Making a bootstrap see the offset charge of a loop of three Josephson junctions

Superconducting islands 1 and 2 and the ground, 0, are joined by the junctions 1–0, 1–2 and 2–0. A junction of the default area, 1, has capacitance C and Josephson energy 1, in units of e²/2C. A further capacitance C joins each of 1–0 and 2–0. H = 4(n − g)ᵀc⁻¹(n − g) + V, where c is the capacitance matrix in units of C, nⱼ = −i ∂/∂φⱼ counts Cooper pairs, with no cut-off, the offset charges are g = (0.5, 0), and
  V = −cos φ₁ − cos φ₂ − cos(φ₁ − φ₂).
Bound the ground energy E₀.

Bounds, including those on the charging energy, ε and the shift, are rounded outwards (lower ones down, upper ones up). Gaps and percentages come from the printed numbers.

Here c = [3, −1; −1, 3], so the charging energy at g = 0 is 1.5n₁² + n₁n₂ + 1.5n₂². With the offsets it is 1.5n₁² + n₁n₂ + 1.5n₂² − 1.5n₁ − 0.5n₂ + 0.375. With uⱼ = exp(iφⱼ), n − g has the same commutators as n, so squares alone can't prove more than the ground energy at g = 0. But charges are integers, which makes each of these products P nonnegative:
  n₁(n₁ − 1), n₂(n₂ − 1), (n₁ + n₂)(n₁ + n₂ − 1), (n₁ − n₂)(n₁ − n₂ − 1)

Subtracting
  0.1n₁(n₁ − 1)
leaves the charging energy 1.4n₁² + n₁n₂ + 1.5n₂² − 1.4n₁ − 0.5n₂ + 0.375, which is at least 0.025 for all real n. Its offset can only raise the energy, so E₀ ≥ 0.025 + min ε, where ε is the local energy of any exp F under 1.4n₁² + n₁n₂ + 1.5n₂² + V. Take
  F = 0.45 cos φ₁ + 0.43 cos φ₂ + 0.32 cos(φ₁ − φ₂)
  ∂₁F = −0.45 sin φ₁ − 0.32 sin(φ₁ − φ₂)
  ∂₂F = −0.43 sin φ₂ + 0.32 sin(φ₁ − φ₂)
  ε = −0.377705 − 0.5076 cos φ₁ − 0.4846 cos φ₂ + 0.14175 cos 2φ₁ + 0.09675 cos(φ₁ + φ₂) − 0.48875 cos(φ₁ − φ₂) + 0.138675 cos 2φ₂ + 0.1296 cos(2φ₁ − φ₂) + 0.1376 cos(φ₁ − 2φ₂) + 0.09728 cos(2φ₁ − 2φ₂)
A sum of squares proves ε ≥ −1.33, so E₀ ≥ −1.305. On the charge states (0, 0), (0, 1), (1, −1), (1, 0), (1, 1),
  H = [0.375, −0.5, −0.5, −0.5, 0; −0.5, 1.375, 0, −0.5, −0.5; −0.5, 0, 1.375, −0.5, 0; −0.5, −0.5, −0.5, 0.375, −0.5; 0, −0.5, 0, −0.5, 2.375],
and the vector (0.92, 0.52, 0.46, 1, 0.25) gives E₀ ≤ −0.70.

Level L imposes ⟨O†O⟩ ≥ 0 on products of up to L of V's exponentials, or up to L − 1 and one charge, and ⟨O†PO⟩ ≥ 0 on products of up to L − 1. The duals are checked exactly. The gap is the distance to the best upper bound, relative to the shift E₀(g) − E₀(0) ≈ 0.0315.

L | free moments | lower bound without P | with P | gap | seconds
1 | 20 | −1.305 | −1.303 | 9.5 | 0.03
2 | 98 | −1.06578 | −1.02981 | 0.84 | 0.4
3 | 248 | −1.0387 | −1.0066 | 0.11 | 9

A trial state with all |nⱼ| ≤ 15 gives E₀ ≤ −1.0032. At g = 0, the last bound without P and a similar trial state put E₀(0) in [−1.0387, −1.0347], so the shift lies in [0.0281, 0.0355]. At level 2 the heaviest term with P is about 0.62 O†PO, with P = n₁(n₁ − 1) and O ≈ 1 − 0.1u₁ − 0.1u₁⁻¹ − 0.1u₁u₂⁻¹ − 0.1u₁⁻¹u₂, rounded to tenths and without any smaller terms.

kept at level 2 (selected cases) | lower bound | part of the full gain
no P | −1.06578 | 0%
only ⟨P⟩ ≥ 0 | −1.06578 | 0%
only single islands' P | −1.03370 | 89.2%
only P = n₁(n₁ − 1) | −1.03370 | 89.2%
only P = n₂(n₂ − 1) | −1.06578 | 0%
only P = (n₁ + n₂)(n₁ + n₂ − 1) | −1.05078 | 41.7%
everything | −1.02981 | 100%

The last optimum without P has ⟨n⟩ = g, and its least ⟨P⟩ is ⟨n₁(n₁ − 1)⟩ = 0.046, so ⟨P⟩ ≥ 0 by itself doesn't exclude it.

As the first offset varies:

g₁ | E₀, from level 2 and a trial state
0 | [−1.066, −1.034]
0.1 | [−1.066, −1.031]
0.2 | [−1.062, −1.024]
0.3 | [−1.050, −1.014]
0.4 | [−1.036, −1.006]